Certified correlations of the spin-½ Heisenberg J₁–J₂ chain with four-spin exchange

Each site n ∈ ℤ has a spin Sₙ of length ½ (ħ = 1), and

H = Σₙ [Sₙ·Sₙ₊₁ − Sₙ·Sₙ₊₂ − 0.4 (Sₙ·Sₙ₊₁)(Sₙ₊₂·Sₙ₊₃)].

Bound the mean of O = Sₙ·Sₙ₊₅, averaged over n, in every ground state, and then other correlations.

Bounds, including those on probabilities, are rounded outwards (lower ones down, upper ones up). Widths and probabilities come from the printed bounds.

The spectrum of O runs from −0.75 to 0.25. A matrix-product state of bond dimension χ = 48 has energy at most U = −0.7391 per site. A ground state of H is a trial state for H + tΣₙO, so if that operator's energy is at least L(t), then t⟨O⟩ ≥ L(t) − U.

For t = 2, that operator is the sum of the translates of

K = 0.6 S₁·S₂ − 0.2 S₃·S₄ + 0.6 S₅·S₆ − 0.6 S₁·S₃ + 0.1 S₂·S₄ + 0.1 S₃·S₅ − 0.6 S₄·S₆ − 0.3 (S₁·S₂)(S₃·S₄) + 0.2 (S₂·S₃)(S₄·S₅) − 0.3 (S₃·S₄)(S₅·S₆) + 2 S₁·S₆.

The sectors of K begin at −1.75603 for total spin 0, −1.740 for 1, −1.562 for 2 and 0.475 for 3. So ⟨O⟩ ≥ (−1.757 + 0.7391)/2 ≥ −0.509.

For t = −0.25, take

K = 0.05 S₁·S₂ + 0.25 S₂·S₃ + 0.4 S₃·S₄ + 0.25 S₄·S₅ + 0.05 S₅·S₆ − 0.45 S₁·S₃ − 0.05 S₂·S₄ − 0.05 S₃·S₅ − 0.45 S₄·S₆ − 0.1 (S₁·S₂)(S₃·S₄) − 0.2 (S₂·S₃)(S₄·S₅) − 0.1 (S₃·S₄)(S₅·S₆) − 0.25 S₁·S₆.

The sectors of K begin at −0.7341 for total spin 0, −0.732 for 1, −0.419 for 2 and −0.0875 for 3. So ⟨O⟩ ≤ (−0.735 + 0.7391)/(−0.25) ≤ −0.016.

Averaged over translations, any state's density matrix on S₁…S₉ has equal marginals on its first and last eight spins. Minimizing the energy over all such matrices, at round values of t picked with hindsight from the optimization below, gives:

t | L(t) | ⟨O⟩
−1 | −0.762 | ≤ 0.023
−0.5 | −0.701 | ≤ −0.076
−0.2 | −0.7293 | ≤ −0.049
0.2 | −0.8038 | ≥ −0.324
0.5 | −0.887 | ≥ −0.296
1 | −1.079 | ≥ −0.340

With t optimized for each side, and shown rounded, the interval closes as follows. Each row rests on separate certificates, which are not printed. Widths are fractions of the operator's spectral range.

cluster | L(0) | best t (lower, upper) | ⟨O⟩ | width | time
S₁…S₆ | −0.808 | 2.27, −0.277 | −0.496 to −0.059 | 44% | 0.06 s
S₁…S₇ | −0.776 | 0.70, −0.303 | −0.334 to −0.070 | 26% | 0.07 s
S₁…S₈ | −0.776 | 0.73, −0.35 | −0.333 to −0.079 | 25% | 0.1 s
S₁…S₉ | −0.762 | 0.41, −0.41 | −0.293 to −0.086 | 21% | 0.4 s

Without any U, S₁…S₉ allows −0.75 to 0.25; with U = −0.52499 (χ = 1), −0.541 to 0.226; with U = −0.694 (χ = 2), −0.373 to 0.013; with U = −0.7334 (χ = 4), −0.306 to −0.072.

The same method bounds other means. The last two columns, from the density matrix that gives L(0) and from the trial state, are uncertified.

operator | spectral range | proved on S₁…S₉ | width | at L(0) | trial state
Sₙ·Sₙ₊₁ | 1 | −0.452 to −0.416 | 3.6% | −0.446 | −0.437
Sₙ·Sₙ₊₂ | 1 | 0.175 to 0.240 | 6.5% | 0.214 | 0.207
(Sₙ·Sₙ₊₁)(Sₙ₊₂·Sₙ₊₃) | 0.75 | 0.207 to 0.284 | 10% | 0.254 | 0.237
Sₙ·Sₙ₊₃ | 1 | −0.296 to −0.149 | 15% | −0.222 | −0.200
Sₙ·Sₙ₊₄ | 1 | 0.094 to 0.226 | 13% | 0.171 | 0.144
Sₙ·Sₙ₊₅ | 1 | −0.293 to −0.086 | 21% | −0.186 | −0.132
Sₙ·Sₙ₊₆ | 1 | 0.058 to 0.226 | 17% | 0.171 | 0.107
Sₙ·Sₙ₊₇ | 1 | −0.296 to −0.040 | 26% | −0.222 | −0.099

These averages over n have consequences. The spins Sₙ and Sₙ₊₁ are entangled for at least some n, as −0.416 < −0.25, the limit for separable states, and form a singlet with mean probability 66.6 to 70.2%.